Bounds on He₆¹⁰⁺ (triangular prism, R = 1.25 bohr) carried over from other molecules

Two electrons move in the continuum around fixed nuclei: a right triangular prism with every edge R has He(1), He(2) and He(3) at its base, and He(4), He(5) and He(6) above them in that order, where R = 1.25. In atomic units Ĥ = h₁ + h₂ + 1/r₁₂, with h = −∇²/2 − 2/r_He(1) − 2/r_He(2) − 2/r_He(3) − 2/r_He(4) − 2/r_He(5) − 2/r_He(6). Energies omit the nuclear repulsion, 9·4/1.25 + 6·4/1.7678 ≈ 42.376. The point group is D3h, with He(1) at (0.72, 0, −0.63) and the others placed by symmetry. How well do certified results for other charges and sizes bound the energy E of its lowest singlet and triplet, with no new integral?

Bounds are rounded outwards (lower ones down, upper ones up), with L/κ and its weighted sum rounded down and the cost of missing charge up. Percentages come from the printed numbers.

Let another molecule have the certified lower bound L, and fit on some of these centres when enlarged κ times. Scaling gives κT − ΣZ/r + 1/r₁₂ ≥ L/κ with its charges Z, where T is the kinetic energy. Averaging over equivalent placings shares those charges out. From a library of solved molecules of comparable charge and size, a linear program picks some, with weights w that use no more repulsion than Ĥ has (Σw ≤ 1), and leave a share t = 1 − Σwκ ≥ 0 of T. If charges totalling z are missing once w is rounded down, they and tT are bounded like a hydrogenic atom, which costs z²/t for singlets and 5z²/(8t) for triplets. Then E is at least Σ wL/κ less that cost. Each row names a molecule, its charges and the centres that it is put on, and κ is the first two centres' distance here over that in the molecule (rounded up if irrational). The linear program is run with molecules of up to two, five and then six centres, and a run is left out if it closes under a tenth of the remaining gap to the direct upper bound below.

singlets of diatomics | L | κ | Z at He(1) | L/κ | w
Be₂⁶⁺ (4, 4) on He(1), He(5) | −18.805 | 1.767767/2.5 ≈ 0.70711 | 4/3 | −26.595 | 0.514
N₂¹²⁺ (7, 7) on He(1), He(5) | −57.682 | 1.767767/1.5 ≈ 1.17852 | 7/3 | −48.945 | 0.213
F₂¹⁶⁺ (9, 9) on He(1), He(5) | −94.620 | 1.767767/1.25 ≈ 1.41422 | 3 | −66.907 | 0.272
weighted sum |  | 0.99914714 | 1199/600 | −42.2939 | 0.999

With z = 6·1/600 and t = 0.00085286, E ≥ −42.2939 − 0.1173 = −42.4112.

singlets of up to four centres | L | κ | Z at He(1) | L/κ | w
C₃¹⁶⁺ (6, 6, 6) on He(1), He(2), He(5) | −58.125 | 1.25/1 = 1.25 | 3 | −46.500 | 6/35
He₄⁶⁺ (2, 2, 2, 2) on He(1), He(2), He(5), He(4) | −9.692 | 1.25/2 = 0.625 | 4/3 | −15.508 | 19/35
Be₄¹⁴⁺ (4, 4, 4, 4) on He(1), He(2), He(5), He(4) | −46.954 | 1.25/0.8 = 1.5625 | 8/3 | −30.051 | 2/7
weighted sum |  | 1 | 2 | −24.9761 | 1

No charge is missing, so E ≥ −24.9761.

triplets of diatomics | L | κ | Z at He(1) | L/κ | w
Be₂⁶⁺ (4, 4) on He(1), He(5) | −18.805 | 1.767767/2.5 ≈ 0.70711 | 4/3 | −26.595 | 0.514
N₂¹²⁺ (7, 7) on He(1), He(5) | −57.681 | 1.767767/1.5 ≈ 1.17852 | 7/3 | −48.944 | 0.213
F₂¹⁶⁺ (9, 9) on He(1), He(5) | −94.619 | 1.767767/1.25 ≈ 1.41422 | 3 | −66.906 | 0.272
weighted sum |  | 0.99914714 | 1199/600 | −42.2934 | 0.999

With z = 6·1/600 and t = 0.00085286, E ≥ −42.2934 − 0.0733 = −42.3667.

triplets of up to four centres | L | κ | Z at He(1) | L/κ | w
C₃¹⁶⁺ (6, 6, 6) on He(1), He(2), He(5) | −57.552 | 1.25/1 = 1.25 | 3 | −46.042 | 6/35
He₄⁶⁺ (2, 2, 2, 2) on He(1), He(2), He(5), He(4) | −9.382 | 1.25/2 = 0.625 | 4/3 | −15.012 | 19/35
Be₄¹⁴⁺ (4, 4, 4, 4) on He(1), He(2), He(5), He(4) | −44.143 | 1.25/0.8 = 1.5625 | 8/3 | −28.252 | 2/7
weighted sum |  | 1 | 2 | −24.1143 | 1

No charge is missing, so E ≥ −24.1143.

Solving this system directly shows the losses. In brackets is each bound's distance from the direct upper bound, relative to the ionization energy (the ion's ground energy, from a separate trial function, less this level's upper bound: −10.654 + 20.278 = 9.624 for ¹A₁′, −10.654 + 19.022 = 8.368 for ³A₂″):

spin | direct enclosure | direct, without electron repulsion | carried lower bounds | carried upper bound
singlet | [−20.278239, −20.278020] | −21.312 (11%) | −42.4112 (230%), −24.9761 (49%) | none available
triplet | [−19.022578, −19.022362] | −19.755 (8.8%) | −42.3667 (279%), −24.1143 (61%) | none available